Moments of a positive wave function for a cosine potential between two walls

(a) A particle on 0 < θ < π, with ψ = 0 at both ends, has H = −d²/dθ² + V with V = −2 cos θ − (1/2) cos 2θ (ħ²/2m = 1). E₀ is its lowest energy. Enclose E₀ by the method of Handy and Bessis, with no trial state.
(b) As in (a), with V = −4 cos θ − (1/2) cos 2θ.

Bounds are rounded outwards (lower ones down, upper ones up). Gaps and percentages come from the rounded numbers as printed.

(a) Writing ψ = f(θ) sin θ turns H into −∇² + V on f, where ∇²f = f″ + 2f′ cot θ, with weight sin²θ, and V gains the constant 1. With c = cos θ ∈ [−1, 1] and the constant 1 included, V = −c² − 2c + 3/2.

The lowest eigenfunction f is positive, so μₙ = (cⁿ e^c, f) are moments of a positive measure; set μ₀ = 1. Moving H onto the test function gives Eμₙ = (H(cⁿ e^c), f), which fixes each next moment.

Eμ₀ = μ₀/2 + μ₁ gives μ₁ = (2E − 1)/2. As c + 1 ≥ 0, μ₀ + μ₁ ≥ 0, that is E ≥ −0.5. As 1 − c ≥ 0, μ₀ − μ₁ ≥ 0, that is E ≤ 1.5.

Eμ₁ = −2μ₀ + 7μ₁/2 + 3μ₂ gives μ₂ = (4E² − 16E + 15)/12. As (c + 1)(1 − c) ≥ 0, μ₀ − μ₂ ≥ 0, that is −4E² + 16E − 3 ≥ 0. Its real zeros are near 0.1972 and 3.80. It is negative on [−0.5, 0.19], so E₀ > 0.19. By Cauchy–Schwarz, μ₀μ₂ − μ₁² ≥ 0, that is −2E² − E + 3 ≥ 0. Its real zeros are near −1.50 and 1.0000. It is negative on [1.01, 1.5], so E₀ < 1.01.

Eμ₂ = −2μ₀ − 4μ₁ + 17μ₂/2 + 5μ₃ gives μ₃ = (8E³ − 100E² + 398E − 255)/120. By Cauchy–Schwarz with weight 1 + c, (μ₀ + μ₁)(μ₂ + μ₃) − (μ₁ + μ₂)² ≥ 0, that is −8E⁴ − 44E³ + 202E² + 111E − 180 ≥ 0. Its real zeros are near −8.30, −1.12, 0.7629 and 3.16. It is negative on [0.19, 0.76], so E₀ > 0.76. By Cauchy–Schwarz with weight 1 − c, (μ₀ − μ₁)(μ₂ − μ₃) − (μ₁ − μ₂)² ≥ 0, that is −8E⁴ + 52E³ − 38E² − 393E + 360 ≥ 0. Its real zeros are near −2.48 and 0.92292. It is negative on [0.923, 1.01], so E₀ < 0.923.

Eμ₃ = −6μ₁ − 6μ₂ + 31μ₃/2 + 7μ₄ gives μ₄ = (16E⁴ − 448E³ + 4376E² − 13328E + 8985)/1680. By Cauchy–Schwarz with weight 1 − c², (μ₀ − μ₂)(μ₂ − μ₄) − (μ₁ − μ₃)² ≥ 0, that is −32E⁶ + 240E⁵ + 2816E⁴ − 30680E³ + 66998E² + 10455E − 40725 ≥ 0. Its real zeros are near −10.7, −0.730, 0.86085 and 3.39. It is negative on [0.76, 0.86], so E₀ > 0.86. By Cauchy–Schwarz with weight c², μ₂μ₄ − μ₃² ≥ 0, that is −32E⁶ + 240E⁵ + 2496E⁴ − 16120E³ + 27078E² − 74385E + 54675 ≥ 0. Its real zeros are near −8.98, 0.894240, 4.50 and 10.9. It is negative on [0.8943, 0.923], so E₀ < 0.8943.

So 0.8600 ≤ E₀ ≤ 0.8943, a gap of 1.0% of the zero-point energy (3.39). Numerically (uncertified) E₀ ≈ 0.88536. On the same scale the lower bounds −0.5000, 0.1900, 0.7600 and 0.8600 miss it by 41%, 21%, 3.7% and 0.75%, and the upper bounds 1.5000, 1.0100, 0.9230 and 0.8943 by 18%, 3.7%, 1.1% and 0.26%.

(b) With c = cos θ ∈ [−1, 1] and the constant 1 included, V = −c² − 4c + 3/2.

Eμ₀ = μ₀/2 − μ₁ gives μ₁ = (1 − 2E)/2. As 1 − c ≥ 0, μ₀ − μ₁ ≥ 0, that is E ≥ −0.5. As c + 1 ≥ 0, μ₀ + μ₁ ≥ 0, that is E ≤ 1.5.

Eμ₁ = −2μ₀ + 7μ₁/2 + μ₂ gives μ₂ = (−4E² + 16E + 1)/4. By Cauchy–Schwarz, μ₀μ₂ − μ₁² ≥ 0, that is 5E − 2E² ≥ 0. Its real zeros are near 0 and 2.50. It is negative on [−0.5, −0.001], so E₀ > −0.001. As (c + 1)(1 − c) ≥ 0, μ₀ − μ₂ ≥ 0, that is 4E² − 16E + 3 ≥ 0. Its real zeros are near 0.1972 and 3.80. It is negative on [0.2, 1.5], so E₀ < 0.2.

Eμ₂ = −2μ₀ − 4μ₁ + 17μ₂/2 + 3μ₃ gives μ₃ = (−8E³ + 100E² − 302E + 15)/24. By Cauchy–Schwarz with weight 1 − c, (μ₀ − μ₁)(μ₂ − μ₃) − (μ₁ − μ₂)² ≥ 0, that is −8E⁴ + 60E³ − 138E² + 125E − 3 ≥ 0. Its real zeros are near 0.024664 and 4.36. It is negative on [−0.001, 0.0246], so E₀ > 0.0246. By Cauchy–Schwarz with weight 1 + c, (μ₀ + μ₁)(μ₂ + μ₃) − (μ₁ + μ₂)² ≥ 0, that is −8E⁴ + 28E³ + 70E² − 219E + 9 ≥ 0. Its real zeros are near −2.88, 0.04166, 2.35 and 3.99. It is negative on [0.042, 0.2], so E₀ < 0.042.

Eμ₃ = −6μ₁ − 6μ₂ + 31μ₃/2 + 5μ₄ gives μ₄ = (−16E⁴ + 448E³ − 3992E² + 10256E − 249)/240. By Cauchy–Schwarz with weight c², μ₂μ₄ − μ₃² ≥ 0, that is −32E⁶ + 464E⁵ − 1200E⁴ − 2536E³ + 3070E² + 16029E − 468 ≥ 0. Its real zeros are near 0.029039, 2.96, 4.48 and 10.2. It is negative on [0.0246, 0.029], so E₀ > 0.029. By Cauchy–Schwarz with weight 1 − c², (μ₀ − μ₂)(μ₂ − μ₄) − (μ₁ − μ₃)² ≥ 0, that is −32E⁶ + 464E⁵ − 1392E⁴ − 4360E³ + 23566E² − 22539E + 684 ≥ 0. Its real zeros are near −3.62, 0.031370, 1.37, 3.45, 4.57 and 8.69. It is negative on [0.0314, 0.042], so E₀ < 0.0314.

So 0.02900 ≤ E₀ ≤ 0.03140, a gap of 0.053% of the zero-point energy (4.53). Numerically (uncertified) E₀ ≈ 0.029674. On the same scale the lower bounds −0.50000, −0.00100, 0.02460 and 0.02900 miss it by 12%, 0.68%, 0.11% and 0.015%, and the upper bounds 1.50000, 0.20000, 0.04200 and 0.03140 by 32%, 3.8%, 0.27% and 0.038%.